Bounding H² instead of H: seven Pauli strings on three qubits

Each site has a spin ½ with Pauli matrices X, Y, Z, and a string is a product of these. Enclose the lowest eigenvalue E₀ of
  (a) H = Y₁Y₂ − 3Z₁Z₃ + 2X₂Z₃ − 3Y₂Z₃ − 3X₁Y₂X₃ + Y₁X₂Z₃ + X₁Z₂Y₃
  (b) H = −Y₁Y₂ + Z₁Z₃ + X₂Z₃ + Y₂Z₃ + X₁Y₂X₃ + Y₁X₂Z₃ + X₁Z₂Y₃
  (c) H = 2Y₁Y₂ − 2Z₁Z₃ + 2X₂Z₃ + Y₂Z₃ − X₁Y₂X₃ − Y₁X₂Z₃ − X₁Z₂Y₃

Bounds are rounded outwards (lower ones down, upper ones up). Percentages come from the rounded numbers as printed.

(a) A sum Σ aP of mutually anticommuting strings squares to Σ a², so it is at least −√(Σ a²). Splitting the terms into such groups,
  Y₁Y₂ − 3Z₁Z₃ ≥ −√(1 + 9) = −√10
  −3X₁Y₂X₃ + Y₁X₂Z₃ − 3Y₂Z₃ ≥ −√(9 + 1 + 9) = −√19
  2X₂Z₃ + X₁Z₂Y₃ ≥ −3 (term by term)
and E₀ ≥ −3 − √10 − √19 ≥ −10.5212.

In H², only commuting pairs leave cross terms:
  2(Y₁Y₂)(−3Y₂Z₃) = −6Y₁Z₃
  2(Y₁Y₂)(X₁Z₂Y₃) = 2Z₁X₂Y₃
  2(−3Z₁Z₃)(2X₂Z₃) = −12Z₁X₂
  2(−3Z₁Z₃)(−3Y₂Z₃) = 18Z₁Y₂
  2(−3Z₁Z₃)(−3X₁Y₂X₃) = −18Y₁Y₂Y₃
  2(−3Z₁Z₃)(X₁Z₂Y₃) = −6Y₁Z₂X₃
  2(2X₂Z₃)(−3X₁Y₂X₃) = 12X₁Z₂Y₃
  2(2X₂Z₃)(Y₁X₂Z₃) = 4Y₁
  2(2X₂Z₃)(X₁Z₂Y₃) = −4X₁Y₂X₃
  2(−3Y₂Z₃)(X₁Z₂Y₃) = −6X₁X₂X₃
  2(−3X₁Y₂X₃)(X₁Z₂Y₃) = 6X₂Z₃
So H² = 34 − 6Y₁Z₃ + 2Z₁X₂Y₃ − 12Z₁X₂ + 18Z₁Y₂ − 18Y₁Y₂Y₃ − 6Y₁Z₂X₃ + 12X₁Z₂Y₃ + 4Y₁ − 4X₁Y₂X₃ − 6X₁X₂X₃ + 6X₂Z₃. Shifting H cancels X₁Z₂Y₃: (H − 6)² = 70 − 6Y₁Z₃ + 2Z₁X₂Y₃ − 12Y₁Y₂ − 12Z₁X₂ + 18Z₁Y₂ − 18Y₁Y₂Y₃ − 6Y₁Z₂X₃ + 36Z₁Z₃ + 4Y₁ + 32X₁Y₂X₃ − 18X₂Z₃ − 6X₁X₂X₃ + 36Y₂Z₃ − 12Y₁X₂Z₃.

Grouping again,
  4Y₁ − 12Z₁X₂ ≤ √(16 + 144) = 4√10
  18Z₁Y₂ − 6Y₁Z₃ − 18Y₁Y₂Y₃ ≤ √(324 + 36 + 324) = 6√19
  −12Y₁Y₂ + 36Z₁Z₃ ≤ √(144 + 1296) = 12√10
  −6X₁X₂X₃ − 18X₂Z₃ ≤ √(36 + 324) = 6√10
  −6Y₁Z₂X₃ + 2Z₁X₂Y₃ ≤ √(36 + 4) = 2√10
  32X₁Y₂X₃ − 12Y₁X₂Z₃ + 36Y₂Z₃ ≤ √(1024 + 144 + 1296) = 4√154
Thus (H − 6)² ≤ 70 + 24√10 + 6√19 + 4√154 and E₀ ≥ −8.8892.

For an upper bound, take the state (unnormalized, with Z = 1 on ↑):
  (3 − 5i)|↑↑↑⟩ + (1 − i)|↑↑↓⟩ + (−1 + 6i)|↑↓↑⟩ − i|↑↓↓⟩ + (6 + 4i)|↓↑↓⟩ + 7|↓↓↓⟩ on sites 1, 2 and 3, with ⟨Y₁Y₂⟩ = −22/175, ⟨Z₁Z₃⟩ = 169/175, ⟨X₂Z₃⟩ = −152/175, ⟨Y₂Z₃⟩ = 12/25, ⟨X₁Y₂X₃⟩ = 6/7, ⟨X₁Z₂Y₃⟩ = 24/25, ⟨Y₁X₂Z₃⟩ = −26/175
This gives ⟨H⟩ = −22/175 − 3·(169/175) + 2·(−152/175) − 3·(12/25) − 3·(6/7) − 26/175 + 24/25 = −7.96.

Hence −8.8892 ≤ E₀ ≤ −7.96, a gap of 12% of the trial energy's depth below the spectrum's mean (at 0). Numerically (uncertified) E₀ ≈ −8.0045, so the lower bound has 95% of the slack.

(b) Grouping the terms,
  −Y₁Y₂ + X₁Y₂X₃ + Y₁X₂Z₃ ≥ −√(1 + 1 + 1) = −√3
  X₂Z₃ + Y₂Z₃ ≥ −√(1 + 1) = −√2
  Z₁Z₃ + X₁Z₂Y₃ ≥ −2 (term by term)
and E₀ ≥ −2 − √2 − √3 ≥ −5.1463.

The cross terms are
  2(−Y₁Y₂)(Y₂Z₃) = −2Y₁Z₃
  2(−Y₁Y₂)(X₁Z₂Y₃) = −2Z₁X₂Y₃
  2(Z₁Z₃)(X₂Z₃) = 2Z₁X₂
  2(Z₁Z₃)(Y₂Z₃) = 2Z₁Y₂
  2(Z₁Z₃)(X₁Y₂X₃) = −2Y₁Y₂Y₃
  2(Z₁Z₃)(X₁Z₂Y₃) = 2Y₁Z₂X₃
  2(X₂Z₃)(X₁Y₂X₃) = −2X₁Z₂Y₃
  2(X₂Z₃)(Y₁X₂Z₃) = 2Y₁
  2(X₂Z₃)(X₁Z₂Y₃) = −2X₁Y₂X₃
  2(Y₂Z₃)(X₁Z₂Y₃) = 2X₁X₂X₃
  2(X₁Y₂X₃)(X₁Z₂Y₃) = −2X₂Z₃
So H² = 7 − 2Y₁Z₃ − 2Z₁X₂Y₃ + 2Z₁X₂ + 2Z₁Y₂ − 2Y₁Y₂Y₃ + 2Y₁Z₂X₃ − 2X₁Z₂Y₃ + 2Y₁ − 2X₁Y₂X₃ + 2X₁X₂X₃ − 2X₂Z₃.

Grouping again,
  2Y₁ + 2Z₁Y₂ − 2X₁Y₂X₃ − 2Z₁X₂Y₃ ≤ √(4 + 4 + 4 + 4) = 4
  2X₁X₂X₃ − 2X₂Z₃ ≤ √(4 + 4) = 2√2
  −2Y₁Z₃ − 2Y₁Y₂Y₃ ≤ √(4 + 4) = 2√2
  2Z₁X₂ + 2Y₁Z₂X₃ − 2X₁Z₂Y₃ ≤ 6 (term by term)
Thus H² ≤ 17 + 4√2 and E₀ ≥ −4.76.

For an upper bound, take the state:
  i|↑↑↑⟩ + (5 − 3i)|↑↑↓⟩ + i|↑↓↑⟩ + 6|↑↓↓⟩ + (3 + 5i)|↓↑↑⟩ + (1 + 2i)|↓↑↓⟩ − 6i|↓↓↑⟩ + 2i|↓↓↓⟩ on sites 1, 2 and 3, with ⟨Y₁Y₂⟩ = 46/151, ⟨Z₁Z₃⟩ = −129/151, ⟨X₂Z₃⟩ = −126/151, ⟨Y₂Z₃⟩ = −76/151, ⟨X₁Y₂X₃⟩ = −118/151, ⟨X₁Z₂Y₃⟩ = −142/151, ⟨Y₁X₂Z₃⟩ = −50/151
This gives ⟨H⟩ = −46/151 − 129/151 − 126/151 − 76/151 − 118/151 − 50/151 − 142/151 = −687/151 ≤ −4.5496.

Hence −4.76 ≤ E₀ ≤ −4.5496, a gap of 4.6% of the trial energy's depth below the spectrum's mean (at 0). Numerically E₀ ≈ −4.5903, so the lower bound has 81% of the slack.

(c) Grouping the terms,
  2Y₁Y₂ − 2Z₁Z₃ − Y₁X₂Z₃ ≥ −√(4 + 4 + 1) = −3
  2X₂Z₃ + Y₂Z₃ ≥ −√(4 + 1) = −√5
  −X₁Y₂X₃ − X₁Z₂Y₃ ≥ −2 (term by term)
and E₀ ≥ −5 − √5 ≥ −7.2361.

The cross terms are
  2(2Y₁Y₂)(Y₂Z₃) = 4Y₁Z₃
  2(2Y₁Y₂)(−X₁Z₂Y₃) = −4Z₁X₂Y₃
  2(−2Z₁Z₃)(2X₂Z₃) = −8Z₁X₂
  2(−2Z₁Z₃)(Y₂Z₃) = −4Z₁Y₂
  2(−2Z₁Z₃)(−X₁Y₂X₃) = −4Y₁Y₂Y₃
  2(−2Z₁Z₃)(−X₁Z₂Y₃) = 4Y₁Z₂X₃
  2(2X₂Z₃)(−X₁Y₂X₃) = 4X₁Z₂Y₃
  2(2X₂Z₃)(−Y₁X₂Z₃) = −4Y₁
  2(2X₂Z₃)(−X₁Z₂Y₃) = 4X₁Y₂X₃
  2(Y₂Z₃)(−X₁Z₂Y₃) = −2X₁X₂X₃
  2(−X₁Y₂X₃)(−X₁Z₂Y₃) = −2X₂Z₃
So H² = 16 + 4Y₁Z₃ − 4Z₁X₂Y₃ − 8Z₁X₂ − 4Z₁Y₂ − 4Y₁Y₂Y₃ + 4Y₁Z₂X₃ + 4X₁Z₂Y₃ − 4Y₁ + 4X₁Y₂X₃ − 2X₁X₂X₃ − 2X₂Z₃.

Grouping again,
  −4Y₁ + 4X₁Y₂X₃ − 4Z₁X₂Y₃ ≤ √(16 + 16 + 16) = 4√3
  −8Z₁X₂ − 4Z₁Y₂ + 4Y₁Z₃ ≤ √(64 + 16 + 16) = 4√6
  −2X₁X₂X₃ − 4Y₁Y₂Y₃ ≤ √(4 + 16) = 2√5
  4Y₁Z₂X₃ − 2X₂Z₃ + 4X₁Z₂Y₃ ≤ 10 (term by term)
Thus H² ≤ 26 + 4√3 + 2√5 + 4√6 and E₀ ≥ −6.8702.

For an upper bound, take the state:
  −6i|↑↑↑⟩ + (1 + 2i)|↑↑↓⟩ + (−2 + 5i)|↑↓↑⟩ + (−1 + i)|↑↓↓⟩ − i|↓↑↑⟩ + 6|↓↑↓⟩ − i|↓↓↑⟩ + (6 + 2i)|↓↓↓⟩ on sites 1, 2 and 3, with ⟨Y₁Y₂⟩ = ⟨Y₂Z₃⟩ = −9/25, ⟨Z₁Z₃⟩ = 22/25, ⟨X₂Z₃⟩ = −22/25, ⟨X₁Y₂X₃⟩ = 64/75, ⟨X₁Z₂Y₃⟩ = 24/25, ⟨Y₁X₂Z₃⟩ = 6/25
This gives ⟨H⟩ = 2·(−9/25) − 2·(22/25) + 2·(−22/25) − 9/25 − 64/75 − 6/25 − 24/25 = −499/75 ≤ −6.6533.

Hence −6.8702 ≤ E₀ ≤ −6.6533, a gap of 3.3% of the trial energy's depth below the spectrum's mean (at 0). Numerically E₀ ≈ −6.7006, so the lower bound has 78% of the slack.